Lowest level of a quantum-well structure with 150 meV barriers

In this cross-section the outer rectangles reach to infinity. The inner columns are 4, 6 and 5 nm wide, and the inner rows, from the top, 5 and 3 nm high.

  1    2   [3]   4    5
  6   [7]  [8]  [9] [10]
 11  [12] [13] [14]  15
 16   17  [18]  19   20

Brackets mark the well material, with V = 0 and effective mass m = 0.067. Elsewhere V = 150 meV and m = 0.084. Bound the lowest level E of −∇·c∇ + V in the plane, where c = (38.1/m) meV·nm², and its binding energy below the continuum of the quantum wells. Where is the coarse lower bound's slack?

Bounds, including those on the binding energy, are rounded outwards (lower ones down, upper ones up). Gaps and binding energies come from the printed bounds.

In meV and nm, c = 568.7 in the well and 453.6 outside. Motion along any one column or row costs at least that line's one-dimensional lowest level ε.

line | well widths | ε ≥
column 1, 6, 11, 16 | no well | 150
column 2, 7, 12, 17 | 8 nm | 36.1
column 3, 8, 13, 18 | unbounded | 0
column 4, 9, 14, 19 | 8 nm | 36.1
column 5, 10, 15, 20 | 5 nm | 61.3
row 1, 2, 3, 4, 5 | 6 nm | 50.7
row 6, 7, 8, 9, 10 | unbounded | 0
row 11, 12, 13, 14, 15 | 15 nm | 14.9
row 16, 17, 18, 19, 20 | 6 nm | 50.7

The outermost lines put the continuum's edge between 50.7143 and 50.7144. With ε as the potential along the other axis, and the smaller c throughout, the adiabatic bound is E ≥ 24.6 by columns and 25.0 by rows. Hard walls around a 15×8 nm rectangle give E ≤ 568.7×289π²/14400 ≤ 112.7, too high to show binding.

Hersch's method gives each shared border its own number p, and adds p∫ψ² over that border to the energy on one side and −p∫ψ² on the other, which changes nothing in total. Each rectangle then separates into intervals with these Robin coefficients at their ends (c∂ψ/∂n + pψ = 0), and E is at least the lowest rectangle's level. The table gives each interval's two coefficients and its ground state, with rounded constants and coordinates measured within the rectangle, and adds up the exact levels, each rounded down.

rectangle | x ends: ground state | y ends: ground state | level ≥
1 | (open, −174): exp(0.384x) | (−148, open): exp(−0.326y) | 150 − 66.8 − 48.3 = 34.9
2 | (174, −190): cosh(0.420x + 1.5) | (−128, open): exp(−0.282y) | 150 − 80.1 − 36.2 = 33.7
3 | (190, 164): cos(0.279x − 0.87) | (−78, open): exp(−0.137y) | 44.3 − 10.7 = 33.6
4 | (−164, 56): cosh(0.371(5−x) + 0.35) | (−156, open): exp(−0.344y) | 150 − 62.3 − 53.7 = 34.0
5 | (−56, open): exp(−0.123x) | (−222, open): exp(−0.489y) | 150 − 7.0 − 108.7 = 34.3
6 | (open, −252): exp(0.556x) | (24, 148): cos(0.234y − 0.22) | 150 − 140.1 + 24.8 = 34.7
7 | (252, −70): sin(0.133x + 0.29) | (22, 128): cos(0.204y − 0.19) | 10.0 + 23.7 = 33.7
8 | (70, 44): cos(0.173x − 0.62) | (18, 78): cos(0.171y − 0.18) | 17.0 + 16.7 = 33.7
9 | (−44, 116): sin(0.0886(5−x) + 0.41) | (34, 156): cos(0.227y − 0.26) | 4.4 + 29.3 = 33.7
10 | (−116, open): exp(−0.204x) | (152, 222): cos(0.318y − 0.70) | −23.7 + 57.3 = 33.6
11 | (open, −254): exp(0.560x) | (152, −24): cos(0.243y − 0.94) | 150 − 142.3 + 26.7 = 34.4
12 | (254, −74): sin(0.121x + 0.27) | (130, −22): cos(0.213y − 0.82) | 8.3 + 25.9 = 34.2
13 | (74, 46): cos(0.177x − 0.63) | (78, −18): cos(0.167y − 0.69) | 17.8 + 15.8 = 33.6
14 | (−46, 176): sin(0.122(5−x) + 0.38) | (154, −34): cos(0.211y − 0.91) | 8.4 + 25.3 = 33.7
15 | (−176, open): exp(−0.388x) | (182, −152): sinh(0.325y + 1.1) | 150 − 68.3 − 48.1 = 33.6
16 | (open, −172): exp(0.379x) | (open, −152): exp(0.335y) | 150 − 65.3 − 51.0 = 33.7
17 | (172, −188): cosh(0.416x + 1.5) | (open, −130): exp(0.287y) | 150 − 78.5 − 37.3 = 34.2
18 | (188, 168): cos(0.280x − 0.87) | (open, −78): exp(0.137y) | 44.5 − 10.7 = 33.8
19 | (−168, 138): cosh(0.372(5−x) + 1.1) | (open, −154): exp(0.340y) | 150 − 62.9 − 52.3 = 34.8
20 | (−138, open): exp(−0.304x) | (open, −182): exp(0.401y) | 150 − 42.0 − 73.1 = 34.9

Hence E ≥ 33.6, set by rectangles 3, 10, 13 and 15. Subdividing tightens this. Each row below uses the optimal p on its grid for the lower bound, and Rayleigh–Ritz with piecewise biquadratic functions for the upper one. Those end in exponential tails.

parts per inner side | per open side | numbers p | lower | upper | gap/binding | time
1 | 1 | 31 | 33.81 | 36.47 | 17% | 6 ms
2 | 2 | 142 | 34.52 | 34.94 | 2.6% | 20 ms
4 | 4 | 604 | 34.693 | 34.770 | 0.48% | 40 ms
8 | 8 | 2488 | 34.744 | 34.765 | 0.13% | 0.2 s
16 | 17 | 10676 | 34.7591 | 34.7642 | 0.032% | 1.5 s

It binds by 15.9501 to 15.9553 meV (the table divides by the first), where the adiabatic bound allows 25.8 and the certificate 17.2.

With undivided rectangles, the best p makes all 20 levels equal, and their Lagrange multipliers act as probabilities. On the best trial state the 20 inequalities have a total slack of 34.7642 − 33.81 ≈ 0.95. The shares, uncertified, are:

rectangle | multiplier | trial probability | slack
8 | 24.7% | 26.1% | 3.4%
13 | 13.4% | 14.2% | 3.0%
9 | 11.9% | 11.6% | 5.0%
3 | 12.3% | 11.4% | 9.3%
18 | 12.0% | 11.1% | 8.9%
7 | 6.4% | 6.5% | 2.6%
14 | 5.9% | 5.6% | 5.0%
12 | 3.4% | 3.4% | 2.1%
10 | 2.7% | 2.3% | 1.9%
4 | 1.7% | 1.9% | 18.5%
19 | 1.6% | 1.7% | 17.2%
2 | 1.2% | 1.3% | 8.8%
17 | 1.2% | 1.3% | 8.7%
15 | 0.5% | 0.5% | 3.6%
5 | 0.3% | 0.3% | 1.0%
the other five together | 0.8% | 0.8% | 1.0%